Boundary terms in a cluster bound for the t–J model on the chain of face-sharing octahedra at n = 8/9

Spin-½ electrons move on an infinite one-dimensional lattice with sites A, B and C in each cell, and the operators c are projected so that no site is doubly occupied. Each cell's bonds, with the far end's cell offset in brackets, are of two types:
  α (in triangles): A–B, A–C, B–C, with t = 1, J = 0.5
  β (between triangles): A–B(1), A–C(1), B–A(1), B–C(1), C–A(1), C–B(1), with t = 0.25, J = 0.03
Each site has six bonds.

  H = Σ_bonds [−t T_ij + J(S_i·S_j − (1/4) n_i n_j)],

with T_ij = Σ_σ (c†_iσ c_jσ + h.c.), n_i = n_i↑ + n_i↓ and S_i the spin at i. There are n = 8/9 electrons per site, or 8/3 per cell, and e is the ground-state energy per site.

Take the cluster A0 B0 A1 B1 C1 C2, with sites numbered 1 to 6 in that order. Sites are named by position, so B1 is site B of cell 1. Which equalities between the means of equivalent operators raise its lower bound on e most, once the weights of H's own terms are optimized?

Bounds are rounded outwards (lower ones down, upper ones up). Gaps and percentages come from the printed numbers.

Averaging a ground state over the lattice's symmetries keeps its energy and gives equivalent terms equal means. All sites are equivalent. So if a cluster operator h has the same total coefficient, for each type of term, as one cell of H − μ Σ n_i, then 3e − (8/3)μ = ⟨h⟩, which is at least the lowest level λ of h over all sectors of particle number and Sᶻ. Each bound has its own best μ, and a cluster's means refer to a mixture of the lowest states of h with the right density. The cluster has the bonds α 12 34 35 45, β 14 15 23 25 36 46. Equal weights give
  h = −0.75(T_12 + T_34 + T_35 + T_45) − 0.25(T_14 + T_15 + T_23 + T_25 + T_36 + T_46) + 0.375(S_1·S_2 + S_3·S_4 + S_3·S_5 + S_4·S_5) − (3/32)(n_1 n_2 + n_3 n_4 + n_3 n_5 + n_4 n_5) + 0.03(S_1·S_4 + S_1·S_5 + S_2·S_3 + S_2·S_5 + S_3·S_6 + S_4·S_6) − 0.0075(n_1 n_4 + n_1 n_5 + n_2 n_3 + n_2 n_5 + n_3 n_6 + n_4 n_6) − μ[0.5(n_1 + n_2 + n_3 + n_4 + n_5 + n_6)],
and e ≥ −0.6289 at μ ≈ 2.62. The largest sector has 90 states. Some of the means that should agree are (uncertified)
  T_12 0.005, T_34 0.424, T_35 0.432;
  S_1·S_2 −0.739, S_3·S_4 −0.094, S_3·S_5 −0.327;
  n_1 n_2 0.987, n_3 n_4 0.575, n_3 n_5 0.567;
  T_14 0.007, T_15 0.064, T_36 0.046;
  S_1·S_4 −0.027, S_1·S_5 −0.003, S_3·S_6 −0.176;
  n_1 0.994, n_3 0.788, n_5 0.779, n_6 0.991.
The optimized weights, at μ = 2.1, round to
  h = −0.83 T_12 − 0.69 T_34 − 1.48(T_35 + T_45)/2 − 0.64(T_14 + T_23)/2 − 0.7(T_15 + T_25)/2 − 0.16(T_36 + T_46)/2 + 0.07 S_1·S_2 + 0.48 S_3·S_4 + 0.95(S_3·S_5 + S_4·S_5)/2 + 0.11(S_1·S_4 + S_2·S_3)/2 + 0.07(S_1·S_5 + S_2·S_5)/2 + 0.31 n_1 n_2 − 0.235 n_3 n_4 − 0.45(n_3 n_5 + n_4 n_5)/2 − 0.495(n_1 n_4 + n_2 n_3)/2 − 0.07(n_1 n_5 + n_2 n_5)/2 + 0.52(n_3 n_6 + n_4 n_6)/2 − 2.29(n_1 + n_2)/2 − 2.17(n_3 + n_4)/2 − 1.25 n_5 − 0.59 n_6.
With 0, 1, 2, … electrons the lowest levels are about 0.00, −2.93, −5.23, −6.57, −7.02, −7.144, −7.146. The proved minimum gives e ≥ [−7.1463 + 2.1 × 8/3]/3 ≥ −0.5155. A separate certificate, not shown, has less rounded coefficients, and its own minimum over all particle numbers gives −0.5146.

Upper bounds come from trial states. Uncorrelated sites, filled at random, have energy −224/2025. A Fermi sea with one fixed spin direction on each site (hardly any net spin) gives e ≤ −0.3204. Matrix-product states of bond dimension 16, 40 and 100 give e ≤ −0.4851, −0.4871 and −0.4875. A gap is the distance from a lower bound to −0.4875, relative to the energy −224/2025 + 0.4875 ≈ 0.3769 gained over the uncorrelated sites.

If operators F and G are equivalent in the lattice, a multiple of F − G may be added to h, and the best one forces ⟨F⟩ = ⟨G⟩. Below, operators are averaged over the permutations generated by (1 2)(3 4). We write S_ij = ½ c†_i σ c_j + h.c. (σ being the Pauli matrices). For the five types of operator whose means disagree most, among simple ones on up to three orbitals, imposing just the most violated relation gives
  n_6 S_1·S_3 − n_1 S_5·S_6, with mean 0.083: e ≥ −0.5140;
  S_1·S_3 − S_5·S_6, with mean 0.081: e ≥ −0.5142;
  n_5 S_1·S_3 − n_3 S_5·S_6, with mean 0.075: e ≥ −0.5143;
  S_6·S_34 − S_5·S_12, with mean 0.054: e ≥ −0.5104;
  n_6 S_3·S_4 − n_5 S_1·S_2, with mean 0.048: e ≥ −0.5117.
Each step below makes such trials and keeps the best, reoptimizing all coefficients. An arrow is a translation, and ~ another symmetry.
step | F | G | their sites | ⟨F⟩, ⟨G⟩ before | both after | lower bound | its rise as a share of the starting gap
1 | S_6·S_34 | S_5·S_12 | C2 A1 B1 → C1 A0 B0 | −0.023, −0.077 | −0.046 | −0.5104 | 15%
2 | n_1 S_2·S_4 | n_3 S_5·S_6 | A0 B0 B1 ~ A1 C1 C2 | 0.129, 0.044 | 0.108 | −0.5096 | 3.0%
3 | n_1 S_3·S_5 | n_1 S_3·S_4 | A0 A1 C1 ~ A0 A1 B1 | −0.215, −0.240 | −0.223 | −0.5079 | 6.3%
4 | S_1·S_25 | S_3·S_46 | A0 B0 C1 → A1 B1 C2 | −0.072, −0.097 | −0.075 | −0.5069 | 3.7%
5 | n_3 T_56 | n_3 T_24 | A1 C1 C2 ~ A1 B0 B1 | −0.127, −0.180 | −0.175 | −0.5063 | 2.2%
6 | S_3·S_25 | S_5·S_14 | A1 B0 C1 ~ C1 A0 B1 | −0.071, −0.086 | −0.075 | −0.5053 | 3.7%
7 | S_5·S_36 | S_1·S_23 | C1 A1 C2 ~ A0 B0 A1 | 0.051, 0.039 | 0.046 | −0.5044 | 3.3%
8 | n_1 S_4·S_5 | n_5 S_1·S_2 | A0 B1 C1 ~ C1 A0 B0 | −0.201, −0.211 | −0.205 | −0.5040 | 1.5%
9 | S_1·S_35 | S_1·S_34 | A0 A1 C1 ~ A0 A1 B1 | 0.021, 0.010 | 0.016 | −0.5036 | 1.5%
10 | S_1·S_45 | S_5·S_12 | A0 B1 C1 ~ C1 A0 B0 | −0.031, −0.040 | −0.035 | −0.5032 | 1.5%
11 | n_1 S_3·S_6 | n_6 S_1·S_5 | A0 A1 C2 ~ C2 A0 C1 | −0.099, −0.108 | −0.104 | −0.5031 | 0.4%
12 | n_1 S_5·S_6 | n_6 S_1·S_3 | A0 C1 C2 ~ C2 A0 A1 | 0.123, 0.118 | 0.121 | −0.5030 | 0.4%

At step 7 the largest mismatch, 0.014 between S_1·S_46 and S_6·S_14, would have gained almost nothing, against 0.0009 for the one kept.

Optimizing the weights of H's terms imposes 15 relations and gives −0.5146. Whole families add to that:
family | more relations | lower bound | share of that gap closed
+ S_k·S_ij | 19 | −0.5030 | 43%
+ n_k S_i·S_j | 19 | −0.5049 | 36%
+ T_ij | 1 | −0.5141 | 1.8%
+ n_k T_ij | 19 | −0.5141 | 1.8%
+ S_i·S_j | 1 | −0.5142 | 1.5%
+ the families on up to two orbitals together | 3 | −0.5140 | 2.2%
+ the families on up to three orbitals together | 66 | −0.5013 | 49%
The single families' largest mismatches at the optimized weights are S_6·S_34 −0.023 against S_5·S_12 −0.077; n_6 S_1·S_3 0.114 against n_1 S_5·S_6 0.031; T_13 −0.196 against T_56 −0.221; n_1 T_24 −0.196 against n_3 T_56 −0.221; S_1·S_3 0.127 against S_5·S_6 0.046.
The families n_i n_j and n_k n_i n_j, with seven relations in all, gain next to nothing alone and have no row. The last row took 1 s from a warm start, and the twelve chosen relations reach 87% of its gain over their starting point.

The gap 0.0138 of the best bound splits among the terms of H by the difference of their uncertified means:
term | coefficient per site | mean in the bound | in the best trial state | part of the gap
T_ij on α bonds | −1 | 0.2131 | 0.2180 | −0.0049
S_i·S_j on α bonds | 0.5 | −0.2439 | −0.2471 | −0.0016
n_i n_j on α bonds | −0.125 | 0.77778 | 0.77781 | −0.000004
T_ij on β bonds | −0.5 | 0.1005 | 0.0658 | 0.0174
S_i·S_j on β bonds | 0.06 | −0.1181 | −0.0692 | 0.0029
n_i n_j on β bonds | −0.015 | 0.7778 | 0.7818 | −0.0001
These approximate parts add up to 0.0137.

Result: −0.5013 ≤ e ≤ −0.4875, a gap of 3.7%. The lower bound comes from adding the families on up to three orbitals together, by a separate certificate that is not shown. The best mean-field energy found, −0.3204, is too high by 0.1671 to 0.1809.